Order of two Bloch levels at M in a hexagonal lattice with space group P6cc

A particle in the infinite continuum has H = −∇² + V, with

V = 0.3 C₁ + 0.1 C₂
C₁ = [cos x + cos y + cos(x − y)] sin 2z
C₂ = [cos(3x − 2y) − cos(3x − y) − cos(2x − 3y) + cos(2x + y) + cos(x − 3y) − cos(x + 2y)] sin z

The coordinates are the phases bᵢ·r of the cell's reciprocal basis, so ∇² = ∂x² + ∂x∂y + ∂y² + 0.5∂z², with energies in units of ħ²b₁²/2m. Reciprocal vectors G = (h, j, l) have integer entries, and |G|² = h² + hj + j² + 0.5l².

At Bloch vector k = (1/2, 0, 0), sector A is even under (x, y, z) → (−x, −x + y, z + π) and (x, x − y, z + π). Sector B is even under (x, x − y, z + π), and odd under (−x, −x + y, z + π). Bound their lowest levels, E_A and E_B, and Δ = E_B − E_A.

Bounds are rounded outwards (lower ones down, upper ones up), and each term in a sum's upper bound is rounded up. Percentages and bounds on Δ come from the printed numbers.

Term by term V ≥ −(0.3×3 + 0.1×6) = −1.5, and subdividing the cell proves V ≥ v = −0.901.

Sector A has symmetrized waves of kinetic energy 0.25, 0.75, 1.75, …, of which ten are needed.

function | kinetic energy t | mean square
f₁ = cos(x/2) | 0.25 | 1/2
f₂ = cos(x/2) sin 2z | 2.25 | 1/4
f₃ = cos(x/2 − y) sin 2z | 2.75 | 1/4
f₄ = cos(3x/2 − y) sin 2z + cos(x/2 + y) sin 2z | 3.75 | 1/2
f₅ = cos(3x/2) sin 2z | 4.25 | 1/4
f₆ = cos(5x/2 − y) sin z − cos(3x/2 + y) sin z | 5.25 | 1/2
f₇ = cos(5x/2 − 2y) sin z − cos(x/2 + 2y) sin z | 5.75 | 1/2
f₈ = cos(5x/2 − 3y) sin z − cos(x/2 − 3y) sin z | 8.25 | 1/2
f₉ = cos(7x/2 − 2y) sin z − cos(3x/2 + 2y) sin z | 9.75 | 1/2
f₁₀ = cos(7x/2 − y) sin z − cos(5x/2 + y) sin z | 10.25 | 1/2

C₁f₁ = (1/2) f₂ + f₃ + (1/2) f₄ + (1/2) f₅
C₂f₁ = −(1/2) f₆ + (1/2) f₇ − (1/2) f₈ + (1/2) f₉ − (1/2) f₁₀
Vf₁ = 0.15 f₂ + 0.3 f₃ + 0.15 f₄ + 0.15 f₅ − 0.05 f₆ + 0.05 f₇ − 0.05 f₈ + 0.05 f₉ − 0.05 f₁₀

So f₁ has energy θ = 0.25, and squared couplings (after normalization) w₂ = 0.15²/2 = 0.01125, w₃ = 0.3²/2 = 0.045, w₄ = 0.15² = 0.0225, w₅ = 0.15²/2 = 0.01125, w₆ = 0.05² = 0.0025, w₇ = 0.05² = 0.0025, w₈ = 0.05² = 0.0025, w₉ = 0.05² = 0.0025 and w₁₀ = 0.05² = 0.0025. W = V − v is nonnegative with mean 0.901 in f₁, so Cauchy–Schwarz gives W ≥ |Wf₁⟩⟨Wf₁|/⟨f₁, Wf₁⟩ (Aronszajn). This rank-one term lifts the lowest level of −∇² + v from −0.651 to at least E, for any E between that and the next level, −0.151, at which Σ w/(t + v − E) ≤ 0.901²/(E + 0.651) − 0.901. At E = −0.16 the left side is 0.01125/1.509 + 0.045/2.009 + 0.0225/3.009 + 0.01125/3.509 + 0.0025/4.509 + 0.0025/5.009 + 0.0025/7.509 + 0.0025/9.009 + 0.0025/9.509 ≤ 0.008 + 0.023 + 0.008 + 0.004 + 0.001 + 0.001 + 0.001 + 0.001 + 0.001 = 0.048 and the right is at least 0.752, so E_A ≥ −0.16. V averages 0 in f₃, so f₁ + u f₃ has energy (0.25 + 0.3 u + 1.375 u²)/(1 + 0.5 u²), and u = −0.12 gives E_A ≤ 0.24.

Sector B starts at t = 0.25, 1.25, 1.25, …, of which ten are needed.

function | t | mean square
g₁ = sin(x/2) | 0.25 | 1/2
g₂ = sin(x/2) sin 2z | 2.25 | 1/4
g₃ = sin(3x/2 − y) sin 2z + sin(x/2 + y) sin 2z | 3.75 | 1/2
g₄ = sin(3x/2) sin 2z | 4.25 | 1/4
g₅ = sin(5x/2 − y) sin z − sin(3x/2 + y) sin z | 5.25 | 1/2
g₆ = sin(5x/2 − 2y) sin z − sin(x/2 + 2y) sin z | 5.75 | 1/2
g₇ = sin(3x/2 − 3y) sin z | 7.25 | 1/4
g₈ = sin(5x/2 − 3y) sin z + sin(x/2 − 3y) sin z | 8.25 | 1/2
g₉ = sin(7x/2 − 2y) sin z − sin(3x/2 + 2y) sin z | 9.75 | 1/2
g₁₀ = sin(7x/2 − y) sin z − sin(5x/2 + y) sin z | 10.25 | 1/2

C₁g₁ = −(1/2) g₂ + (1/2) g₃ + (1/2) g₄
C₂g₁ = (1/2) g₅ − (1/2) g₆ + g₇ − (1/2) g₈ + (1/2) g₉ − (1/2) g₁₀
Vg₁ = −0.15 g₂ + 0.15 g₃ + 0.15 g₄ + 0.05 g₅ − 0.05 g₆ + 0.1 g₇ − 0.05 g₈ + 0.05 g₉ − 0.05 g₁₀

Here θ = 0.25, and w₂ = 0.15²/2 = 0.01125, w₃ = 0.15² = 0.0225, w₄ = 0.15²/2 = 0.01125, w₅ = 0.05² = 0.0025, w₆ = 0.05² = 0.0025, w₇ = 0.1²/2 = 0.005, w₈ = 0.05² = 0.0025, w₉ = 0.05² = 0.0025 and w₁₀ = 0.05² = 0.0025. Now W has mean 0.901, and E = 0.225 lies between −0.651 and 0.349. The sum is 0.01125/1.124 + 0.0225/2.624 + 0.01125/3.124 + 0.0025/4.124 + 0.0025/4.624 + 0.005/6.124 + 0.0025/7.124 + 0.0025/8.624 + 0.0025/9.124 ≤ 0.0101 + 0.0086 + 0.0037 + 0.0007 + 0.0006 + 0.0009 + 0.0004 + 0.0003 + 0.0003 = 0.0256, against 0.901²/0.876 − 0.901 ≥ 0.0257, so E_B ≥ 0.225. V averages 0 in g₃, so g₁ + u g₃ has energy (0.25 + 0.3 u + 3.75 u²)/(1 + u²), and u = −0.043 gives E_B ≤ 0.244.

So far −0.015 ≤ Δ ≤ 0.404, which leaves the order open. Now let P project on a sector's n functions of least kinetic energy, listed above or not. Ritz's upper bound ignores the rest. Schur's lower bound keeps the couplings to them, but lowers V to −0.901 among them. Aronszajn's lowers W = V + 0.901 ≥ 0 to WP(PWP)⁻¹PW, and also bounds the second level, which Temple's inequality needs.

sector | n | Ritz (upper) | Schur | Aronszajn | Temple | (upper − best lower)/splitting | time
A | 1 | 0.25 | −0.16 | −0.16 | no bound | 2258% | 4 ms
A | 3 | 0.250 | 0.196 | 0.201 | 0.009 | 270% | 5 ms
A | 8 | 0.245 | 0.201 | 0.204 | 0.042 | 226% | 6 ms
A | 18 | 0.2164 | 0.2142 | 0.2142 | 0.1894 | 12% | 7 ms
A | 42 | 0.21508 | 0.21445 | 0.21445 | 0.20383 | 3.5% | 17 ms
A | 96 | 0.2145147 | 0.2145127 | 0.2145127 | 0.2144502 | 0.011% | 50 ms
A | 181 | 0.21451296 | 0.21451284 | 0.21451284 | 0.21450747 | 0.00066% | 0.1 s
B | 1 | 0.250 | 0.224 | 0.225 | −0.382 | 138% | 6 ms
B | 3 | 0.250 | 0.224 | 0.225 | 0.145 | 138% | 6 ms
B | 9 | 0.245 | 0.229 | 0.229 | 0.192 | 88% | 6 ms
B | 24 | 0.2347 | 0.2323 | 0.2324 | 0.2193 | 13% | 13 ms
B | 56 | 0.23294 | 0.23264 | 0.23264 | 0.23026 | 1.7% | 24 ms
B | 125 | 0.23267200 | 0.23267135 | 0.23267135 | 0.23265910 | 0.0036% | 73 ms
B | 180 | 0.23267155 | 0.23267137 | 0.23267137 | 0.23266739 | 0.00099% | 0.1 s

Hence 0.01815841 ≤ Δ ≤ 0.01815871, and A is lower. Among all the levels at this k (uncertified), E_A is band 1 and E_B is band 2.

First-order perturbation theory gives Δ = 0, missing the splitting. Second order gives 0.25 − 0.01125/2 − 0.045/2.5 − 0.0225/3.5 − 0.01125/4 − 0.0025/5 − 0.0025/5.5 − 0.0025/8 − 0.0025/9.5 − 0.0025/10 ≈ 0.215354 for A, which is provably too high, by about 4.6% of |Δ|. For B it gives 0.25 − 0.01125/2 − 0.0225/3.5 − 0.01125/4 − 0.0025/5 − 0.0025/5.5 − 0.005/7 − 0.0025/8 − 0.0025/9.5 − 0.0025/10 ≈ 0.232639, which is provably too low, by about 0.18% of |Δ|.

Against E_B ≈ 0.23267, at n = 9 the Ritz value, 0.24434, is 0.01167 too high and the Schur bound, 0.22933, is 0.00334 too low. The omitted part of the state has mean kinetic energy 4.3 and mean potential −0.03 (uncertified), where the bound assumes −0.901. Giving every omitted function the least of their kinetic energies, 3.25, makes the Schur bound 0.22030, which multiplies its error by 3.7. Using the floor −1.5 instead makes the Schur bound 0.22561, which multiplies its error by 2.1.